Making a bootstrap see the offset charge of a loop of three Josephson junctions

Superconducting islands 1 and 2 and the ground, 0, are joined by the junctions 1–0, 1–2 and 2–0. A junction of the default area, 1, has capacitance C and Josephson energy 0.5, in units of e²/2C. A further capacitance C joins 1–2. H = 4(n − g)ᵀc⁻¹(n − g) + V, where c is the capacitance matrix in units of C, nⱼ = −i ∂/∂φⱼ counts Cooper pairs, with no cut-off, the offset charges are g = (0.4, 0), and
  V = −0.5 cos φ₁ − 0.5 cos φ₂ − 0.5 cos(φ₁ − φ₂).
Bound the ground energy E₀.

Bounds, including those on the charging energy, ε and the shift, are rounded outwards (lower ones down, upper ones up). Gaps and percentages come from the printed numbers.

Here c = [3, −2; −2, 3], so the charging energy at g = 0 is 2.4n₁² + 3.2n₁n₂ + 2.4n₂². With the offsets it is 2.4n₁² + 3.2n₁n₂ + 2.4n₂² − 1.92n₁ − 1.28n₂ + 0.384. With uⱼ = exp(iφⱼ), n − g has the same commutators as n, so squares alone can't prove more than the ground energy at g = 0. But charges are integers, which makes each of these products P nonnegative:
  n₁(n₁ − 1), n₂(n₂ − 1), (n₁ + n₂)(n₁ + n₂ − 1), (n₁ − n₂)(n₁ − n₂ − 1)

Subtracting
  0.3n₁(n₁ − 1) + (n₁ + n₂)(n₁ + n₂ − 1)
leaves the charging energy 1.1n₁² + 1.2n₁n₂ + 1.4n₂² − 0.62n₁ − 0.28n₂ + 0.384, which is at least 0.2958 for all real n. Its offset can only raise the energy, so E₀ ≥ 0.2958 + min ε, where ε is the local energy of any exp F under 1.1n₁² + 1.2n₁n₂ + 1.4n₂² + V. Take
  F = 0.35 cos φ₁ + 0.27 cos φ₂ + 0.29 cos(φ₁ − φ₂)
  ∂₁F = −0.35 sin φ₁ − 0.29 sin(φ₁ − φ₂)
  ∂₂F = −0.27 sin φ₂ + 0.29 sin(φ₁ − φ₂)
  ε = −0.17307 − 0.17764 cos φ₁ − 0.17275 cos φ₂ + 0.067375 cos 2φ₁ + 0.0567 cos(φ₁ + φ₂) − 0.1797 cos(φ₁ − φ₂) + 0.05103 cos 2φ₂ + 0.05075 cos(2φ₁ − φ₂) + 0.06264 cos(φ₁ − 2φ₂) + 0.054665 cos(2φ₁ − 2φ₂)
A sum of squares proves ε ≥ −0.52, so E₀ ≥ −0.2242. On the charge states (−1, 1), (0, 0), (0, 1), (1, −1), (1, 0),
  H = [2.624, −0.25, −0.25, 0, 0; −0.25, 0.384, −0.25, −0.25, −0.25; −0.25, −0.25, 1.504, 0, −0.25; 0, −0.25, 0, 1.344, −0.25; 0, −0.25, −0.25, −0.25, 0.864],
and the vector (0.13, 1, 0.29, 0.3, 0.51) gives E₀ ≤ 0.081.

Level L imposes ⟨O†O⟩ ≥ 0 on products of up to L of V's exponentials, or up to L − 1 and one charge, and ⟨O†PO⟩ ≥ 0 on products of up to L − 1. The duals are checked exactly. The gap is the distance to the best upper bound, relative to the shift E₀(g) − E₀(0) ≈ 0.243.

L | free moments | lower bound without P | with P | gap | seconds
1 | 20 | −0.38 | −0.23 | 1.1 | 0.03
2 | 98 | −0.2219 | 0.0158 | 0.046 | 0.4
3 | 248 | −0.21599 | 0.02659 | 0.0014 | 10

A trial state with all |nⱼ| ≤ 15 gives E₀ ≤ 0.02692. At g = 0, the last bound without P and a similar trial state put E₀(0) in [−0.21599, −0.21585], so the shift lies in [0.24244, 0.24291]. At level 2 the heaviest term with P is about 1.2 O†PO, with P = (n₁ + n₂)(n₁ + n₂ − 1) and O ≈ 1 − 0.1u₁ − 0.1u₂⁻¹ − 0.1u₁⁻¹, rounded to tenths and without any smaller terms.

kept at level 2 (selected cases) | lower bound | part of the full gain
no P | −0.2219 | 0%
only ⟨P⟩ ≥ 0 | −0.0797 | 59.8%
only single islands' P | −0.1019 | 50.5%
only P = n₁(n₁ − 1) | −0.1028 | 50.1%
only P = n₂(n₂ − 1) | −0.2219 | 0%
only P = (n₁ + n₂)(n₁ + n₂ − 1) | −0.0181 | 85.7%
everything | 0.0158 | 100%

The last optimum without P has ⟨n⟩ = g, and its least ⟨P⟩ is ⟨(n₁ + n₂)(n₁ + n₂ − 1)⟩ = −0.18, which no integer charge allows.

As the first offset varies:

g₁ | E₀, from level 2 and a trial state
0 | [−0.2219, −0.2158]
0.1 | [−0.2054, −0.1971]
0.2 | [−0.154, −0.142]
0.3 | [−0.074, −0.061]